Moment bounds for a linear bridge between two e_g¹ ions

The cluster has five orbitals and four electrons, with model parameters in eV:
- ions A and B: orbitals z² and x²−y² at ε = 2.5; U = 3, J = 0.5
- ligand L: orbital z at ε = 0; no interaction
Each atom has Σ εᵢnᵢ + U Σ nᵢ↑nᵢ↓, plus Kanamori's (U − 5J/2)nᵢnⱼ − 2J Sᵢ·Sⱼ + J(c†ᵢ↑c†ᵢ↓cⱼ↓cⱼ↑ + h.c.) for each pair of its orbitals. The hopping −t Σσ (c†ᵢσ cⱼσ + h.c.) has t = 0.8 for A(z²)–L(z) and B(z²)–L(z).

E(S) is this finite model's lowest energy with total spin S, measured from 5 eV, the rounded minimum without hopping. Do high-degree operators on single atoms or bilinears between atoms give the better lower bound?

Bounds are rounded outwards (lower ones down, upper ones up). Gaps and percentages come from the printed numbers, and those marked ≤ are rounded up.

Writing n(s) for n electrons with spin s, the interacting atoms have these lowest energies at and near their fillings:
- A and B: 0(0) at 0; 1(1/2) at 2.5; 2(0) at 7.5; 2(1) at 6.5

Without hopping, a lowest state has 1(1/2) on A, 2(0) on L and 1(1/2) on B, at 2.5 + 2.5. With it, numerical eigenvectors give E(0) ≤ −0.56529, E(1) ≤ −0.56500 and E(2) ≤ 3.7022. For certified lower bounds we minimize ⟨H⟩ over symmetric moments that make ⟨X†Y⟩ positive semidefinite for X and Y in one list for the whole cluster, in a state annihilated by Σnᵢ − 4, by the total Sᶻ − S and S⁺, and by operators that lead to an impossible sector. The list always has 1, c, c† and the bilinears within each atom.

One route adds the bilinears between atoms, which gives the D, Q and G conditions. The other makes each interacting atom's density matrix positive, and adds the spin-½ parts of its cubic operators c†cc and quintic ones c†c†ccc, with adjoints, in which just one orbital, a hopping one, appears an odd number of times. For example, with A's orbitals numbered in order, the commutator of c₁↑ with that atom's energy is 2.5c₁↑ + 3n₁↓c₁↑ + 1.5n₂↑c₁↑ + 2n₂↓c₁↑ − 0.5S⁻₂c₁↓ + 0.5c†₁↓c₂↓c₂↑. Spin dressing adds Sᶻc↑ + S⁻c↓, with an ion's spin and another atom's hopping electron.

constraints | moments for each S | seconds | E(0) ≥ | E(1) ≥ | gap/|E(0)|
atomic density matrices | 29, 52 | 0.09 | −0.5957 | −0.5957 | 5.4%
those + cubic | 47, 88 | 0.1 | −0.5718 | −0.56521 | 1.2%
those + cubic + quintic | 81, 156 | 0.4 | −0.5666 | −0.56514 | 0.23%
DQG | 44, 91 | 0.2 | −0.56604 | −0.56501 | 0.13%
DQG + atomic density matrices | 47, 96 | 0.2 | −0.56604 | −0.56501 | 0.13%
both routes | 91, 184 | 0.5 | −0.56534 | −0.56501 | ≤0.01%
both + spin dressing | 111, 229 | 0.8 | −0.56531 | −0.56501 | ≤0.01%

For the singlet, which hopping takes down to −0.565 eV, the atomic route leaves 1.7 times the gap that DQG does. These are some uncertified optimal moments for S = 0, each rounded on its own, where a hop is Σσ (c†c + h.c.).

mean of | first row | with cubic | DQG | last row | trial state, symmetrized
electrons in A(z²) | 0.511 | 0.108 | 0.059 | 0.059 | 0.058
electrons in A(x²−y²) | 0.554 | 0.952 | 1.000 | 1.000 | 1.000
electrons in L(z) | 1.870 | 1.879 | 1.882 | 1.883 | 1.883
spin squared on A | 0.831 | 0.809 | 0.802 | 0.801 | 0.801
hop A(z²)–L(z) | 0.696 | 0.671 | 0.662 | 0.661 | 0.661
spin product of A and B | −0.802 | −0.782 | −0.760 | −0.760 | −0.760

Scaling every hopping changes the comparison as follows.

S | factor | E(S) ≤ | with cubic | gap | DQG | gap
0 | 0.25 | −0.037806 | −0.03796 | 0.41% | −0.037814 | ≤0.03%
0 | 0.5 | −0.14900 | −0.1501 | 0.74% | −0.14910 | 0.067%
0 | 2 | −1.9395 | −1.9713 | 1.6% | −1.9426 | 0.16%
0 | 4 | −5.6604 | −5.7411 | 1.4% | −5.6659 | 0.097%
1 | 0.25 | −0.037805 | −0.037806 | ≤0.01% | −0.037806 | ≤0.01%
1 | 0.5 | −0.14898 | −0.14899 | ≤0.01% | −0.14899 | ≤0.01%
1 | 2 | −1.93780 | −1.9405 | 0.14% | −1.93781 | ≤0.01%
1 | 4 | −5.65614 | −5.6667 | 0.19% | −5.65615 | ≤0.01%